Temple's inequality by Wick ordering in two dimensions

(a) A particle in two dimensions has H = −∇² + V with V = x⁴ − x³y/5 + y⁴/2 + x² (ħ²/2m = 1). E₀ is its lowest energy. Enclose E₀ from the mean and variance of H in a Gaussian.
(b) As in (a), with V = x⁴ − x³y/5 + y⁴/2 + x² + y².
(c) As in (a), with V = x⁴ − x³y/5 + y⁴/2 + x² + 4y².

Bounds are rounded outwards (lower ones down, upper ones up), and energy variances are rounded up. Gaps and percentages come from the rounded numbers as printed.

(a) The ground state is unchanged by every reversal of coordinates that keeps V; let E₁ be the next such level. With V₀ = 9x²/4 + 9y²/4,
  V − V₀ = (x² − xy/10 − y²/10 − 5/8)² + (49/100)(−xy/49 + y² − 475/196)² + (93/490)(xy − 85/186)² − 9845/2976
V₀'s first such excited state is the one that grows as x² times its Gaussian, at 3/2 + 3/2 + 3 + 3 = 9, so E₁ ≥ 9 − 9845/2976 > 28/5 = ρ. If E₁ ≥ ρ, then (H − E₀)(H − ρ) ≥ 0, so a state of mean energy η < ρ and variance σ² gives Temple's bounds η − σ²/(ρ − η) ≤ E₀ ≤ η.

If a Gaussian φ² gives x the variance α, the Wick powers :x²: = x² − α, :x³: = x³ − 3αx and :x⁴: = x⁴ − 6αx² + 3α² are orthogonal, with ⟨(:xⁿ:)²⟩ = n!αⁿ. Mixed powers are their products. In them, the constant term of Hφ/φ is η and the rest gives σ².

Take φ = e^(−x² − y²/2), with variances (1/4, 1/2). Then
  Hφ/φ = x⁴ − x³y/5 + y⁴/2 − 3x² − y² + 3
    = :x⁴: − (1/5):x³y: + (1/2):y⁴: − (3/2):x²: − (3/20):xy: + (1/2):y²: + 37/16
  σ² = (3/32) + (1/5)²(3/64) + (1/2)²(3/2) + (3/2)²(1/8) + (3/20)²(1/8) + (1/2)²(1/2) ≤ 0.88
with 43% of that from :y⁴:. So η = 37/16 and E₀ ≥ 37/16 − 0.88/(28/5 − 37/16) = 43023/21040 > 2.044.

Take φ = e^(−5x²/6 − 2y²/3), with variances (3/10, 3/8). Then
  Hφ/φ = x⁴ − x³y/5 + y⁴/2 − 16x²/9 − 16y²/9 + 3
    = :x⁴: − (1/5):x³y: + (1/2):y⁴: + (1/45):x²: − (9/50):xy: − (47/72):y²: + 7299/3200
  σ² = (243/1250) + (1/5)²(243/4000) + (1/2)²(243/512) + (1/45)²(9/50) + (9/50)²(9/80) + (47/72)²(9/32) ≤ 0.44
with 44% of that from :x⁴:. So η = 7299/3200 and E₀ ≥ 7299/3200 − 0.44/(28/5 − 7299/3200) > 2.148.

So 2.148 ≤ E₀ ≤ 2.281, a gap of 6.0% of the zero-point energy. Numerically (uncertified) E₀ ≈ 2.2331. On the same scale the lower bounds 2.044 and 2.148 miss it by 8.5% and 3.8%, and the upper bounds 2.313 and 2.281 by 3.6% and 2.1%.

(b) With V₀ = 9x²/4 + 9y²/4,
  V − V₀ = (x² − xy/10 − y²/10 − 5/8)² + (49/100)(−xy/49 + y² − 275/196)² + (93/490)(xy − 25/62)² − 1375/992
V₀'s first such excited state is the one that grows as x² times its Gaussian, at 3/2 + 3/2 + 3 + 3 = 9, so E₁ ≥ 9 − 1375/992 > 38/5 = ρ.

Take φ = e^(−x² − y²), with variances (1/4, 1/4). Then
  Hφ/φ = x⁴ − x³y/5 + y⁴/2 − 3x² − 3y² + 4
    = :x⁴: − (1/5):x³y: + (1/2):y⁴: − (3/2):x²: − (3/20):xy: − (9/4):y²: + 89/32
  σ² = (3/32) + (1/5)²(3/128) + (1/2)²(3/32) + (3/2)²(1/8) + (3/20)²(1/16) + (9/4)²(1/8) ≤ 1.04
with 61% of that from :y²:. So η = 89/32 and E₀ ≥ 89/32 − 1.04/(38/5 − 89/32) > 2.565.

Take φ = e^(−7x²/8 − 3y²/4), with variances (2/7, 1/3). Then
  Hφ/φ = x⁴ − x³y/5 + y⁴/2 − 33x²/16 − 5y²/4 + 13/4
    = :x⁴: − (1/5):x³y: + (1/2):y⁴: − (39/112):x²: − (6/35):xy: − (1/4):y²: + 1041/392
  σ² = (384/2401) + (1/5)²(16/343) + (1/2)²(8/27) + (39/112)²(8/49) + (6/35)²(2/21) + (1/4)²(2/9) ≤ 0.273
with 59% of that from :x⁴:. So η = 1041/392 and E₀ ≥ 1041/392 − 0.273/(38/5 − 1041/392) > 2.600.

So 2.600 ≤ E₀ ≤ 2.656, a gap of 2.1% of the zero-point energy. Numerically (uncertified) E₀ ≈ 2.6336. On the same scale the lower bounds 2.565 and 2.600 miss it by 2.6% and 1.3%, and the upper bounds 2.782 and 2.656 by 5.6% and 0.85%.

(c) With V₀ = 4x² + 4y²,
  V − V₀ = (x² − xy/10 − y²/4 − 3/2)² + (7/16)(−2xy/35 + y² − 6/7)² + (171/350)(xy − 20/57)² − 50/19
V₀'s first such excited state is the one that grows as x² times its Gaussian, at 2 + 2 + 4 + 4 = 12, so E₁ ≥ 12 − 50/19 > 93/10 = ρ.

Take φ = e^(−x² − y²), with variances (1/4, 1/4). Then
  Hφ/φ = x⁴ − x³y/5 + y⁴/2 − 3x² + 4
    = :x⁴: − (1/5):x³y: + (1/2):y⁴: − (3/2):x²: − (3/20):xy: + (3/4):y²: + 113/32
  σ² = (3/32) + (1/5)²(3/128) + (1/2)²(3/32) + (3/2)²(1/8) + (3/20)²(1/16) + (3/4)²(1/8) ≤ 0.472
with 60% of that from :x²:. So η = 113/32 and E₀ ≥ 113/32 − 0.472/(93/10 − 113/32) > 3.449.

Take φ = e^(−7x²/8 − 9y²/8), with variances (2/7, 2/9). Then
  Hφ/φ = x⁴ − x³y/5 + y⁴/2 − 33x²/16 − 17y²/16 + 4
    = :x⁴: − (1/5):x³y: + (1/2):y⁴: − (39/112):x²: − (6/35):xy: − (19/48):y²: + 4622/1323
  σ² = (384/2401) + (1/5)²(32/1029) + (1/2)²(128/2187) + (39/112)²(8/49) + (6/35)²(4/63) + (19/48)²(8/81) ≤ 0.213
with 75% of that from :x⁴:. So η = 4622/1323 and E₀ ≥ 4622/1323 − 0.213/(93/10 − 4622/1323) > 3.456.

So 3.456 ≤ E₀ ≤ 3.494, a gap of 1.1% of the zero-point energy. Numerically (uncertified) E₀ ≈ 3.4774. On the same scale the lower bounds 3.449 and 3.456 miss it by 0.82% and 0.62%, and the upper bounds 3.532 and 3.494 by 1.6% and 0.48%.